The saturation field of the spin-(1, ½) XXZ two-leg ladder with single-ion anisotropy

Each cell n ∈ ℤ has spins aₙ and bₙ of lengths 1 and ½ (ħ = 1), and

H = H₀ − h Sᶻ_total, with H₀ = Σₙ [−(aˣₙaˣₙ₊₁ + aʸₙaʸₙ₊₁) − (bˣₙbˣₙ₊₁ + bʸₙbʸₙ₊₁) − 2 (aᶻₙaᶻₙ₊₁ + bᶻₙbᶻₙ₊₁) + 0.75 (aˣₙbˣₙ + aʸₙbʸₙ) + 1.5 aᶻₙbᶻₙ − 0.5 (aᶻₙ)²].

Bracket h_sat, the least h at which the polarized state is a ground state.

Bounds, and their ratios to the one-magnon threshold h₁, are rounded outwards (lower ones down, upper ones up), but values after ≈ are rounded to the nearest. Those ratios and the excesses come from the printed numbers.

The polarized state has ⟨H₀⟩ = −2 × 1 − 2 × 1/4 + 1.5 × 1/2 − 0.5 × 1 = −2.25 per cell. A magnon (one spin lowered by a step) of momentum k costs an eigenvalue of h + T, where the Hermitian matrix T has

T_aa = 3.75 − 2 cos k, T_bb = 0.5 − cos k, T_ab = 0.375√2.

With u = cos k, det(h + T) = h² − 3uh + 4.25h + 2u² − 4.75u + 51/32. This is h² + 1.25h − 37/32 at k = 0 and h² + 7.25h + 267/32 at k = π. Over all k, the largest root in h occurs at k = 0. Below it a magnon lowers the energy, so h_sat ≥ h₁ = (−5 + 3√11)/8 ≈ 0.61873.

For each spin let ν = s − Sᶻ and β = S⁺/√(2s). Then, summing the quadratic form over sites, H = const + β†(h + T)β + V, with

V = Σₙ [−2 [ν(aₙ)ν(aₙ₊₁) + ν(bₙ)ν(bₙ₊₁)] + 1.5 ν(aₙ)ν(bₙ) + (h + 2.75) ν(aₙ)(ν(aₙ) − 1)/2].

Magnons attract through ν(aₙ)ν(aₙ₊₁) and ν(bₙ)ν(bₙ₊₁), so h₁ might not suffice.

N magnons that change H₀ by E prove h_sat ≥ −E/N. A site named twice is lowered twice. On Bloch sums of the magnon pairs b₁a₂, b₁b₂, b₁b₃ and b₁b₄ with momentum 0, H₀ changes by [[4.25, 0.375√2, 0, 0], [0.375√2, −1, −1, 0], [0, −1, 1, −1], [0, 0, −1, 1]], with lowest level at most −1.5197, so h_sat ≥ 0.7598, above h₁. Each row below limits the span from the first magnon to the last, in sites ordered a₁, b₁, a₂, …, which cramps the larger N.

N | greatest span | states | momentum | mean span | h_sat ≥ | above h₁?
2 | 48 | 97 | 0 | 2.8 | 0.82800 | yes
3 | 24 | 600 | 0 | 4.6 | 1.00582 | yes
4 | 12 | 644 | 0 | 6.4 | 1.12584 | yes
5 | 8 | 404 | 0 | 8.0 | 1.13620 | yes
6 | 6 | 144 | 0 | 5.7 | −0.40728 | no

The five magnons favour b₁b₂b₃b₄b₅ (97%), b₁b₂b₃b₄a₅ (1.1%) and b₁b₂b₃a₄b₅ (0.62%), with the rest spread over other configurations. A matrix-product state of bond dimension 16 has ⟨H₀⟩ ≤ −3.791799 and ⟨Sᶻ⟩ ≥ 0.499999 per cell, which gives h_sat ≥ (−2.25 + 3.791799)/(1.5 − 0.499999) ≥ 1.54179.

From above, H is the sum of the translates of

K = −(aˣ₁aˣ₂ + aʸ₁aʸ₂) − (bˣ₁bˣ₂ + bʸ₁bʸ₂) − 2 (aᶻ₁aᶻ₂ + bᶻ₁bᶻ₂) + (3/8) (aˣ₁bˣ₁ + aʸ₁bʸ₁ + aˣ₂bˣ₂ + aʸ₂bʸ₂) + (3/4) (aᶻ₁bᶻ₁ + aᶻ₂bᶻ₂) − (1/4) [(aᶻ₁)² + (aᶻ₂)²] − h[(1/2) (aᶻ₁ + aᶻ₂ + bᶻ₁ + bᶻ₂)],

whose polarized state lies below all its states with 1, 2, 3 and 4 magnons beyond h ≈ 0.619, 1.54531, 0.035 and 0.773 respectively (no larger number needs more than the highest of these), so h_sat ≤ 1.5454. Longer runs of sites, and added terms that cancel between translates, give these upper bounds:

best cluster tried of each length | equal shares | best terms added | excess over 1.54179 | time
a₁…b₂ | 1.5454 | 1.5454 | 0.23% | 0.05 s
b₁…b₃ | 1.653 | 1.54239 | 0.039% | 0.1 s
a₁…b₃ | 1.5459 | 1.54239 | 0.039% | 0.2 s
b₁…b₄ | 1.666 | 1.54191 | 0.0078% | 0.5 s

So 1.54179 ≤ h_sat ≤ 1.54191, which is 2.4 to 2.5 times h₁. The lower bound comes from the matrix-product state, and the upper from the row b₁…b₄, by separate certificates that are not printed.

With coupling g on (aᶻₙ)², and 2, 3 and 4 magnons kept within spans of only 32, 16 and 10 sites, which can understate or hide their binding:

g | h₁ | reached at | from 2 to 4 magnons | best upper bound on b₁…b₄
−0.25 | (−4 + √82)/8 ≈ 0.6319 | k = 0 | 1.1267 (N = 4) | 1.5437
−0.75 | (−6 + √118)/8 ≈ 0.6078 | k = 0 | 1.1210 (N = 4) | 1.5403
−1 | (−7 + √139)/8 ≈ 0.5987 | k = 0 | 1.1186 (N = 4) | 1.5389
−1.5 | (−9 + √187)/8 ≈ 0.5843 | k = 0 | 1.1144 (N = 4) | 1.5362
−2 | (−11 + 9√3)/8 ≈ 0.5736 | k = 0 | 1.1110 (N = 4) | 1.5339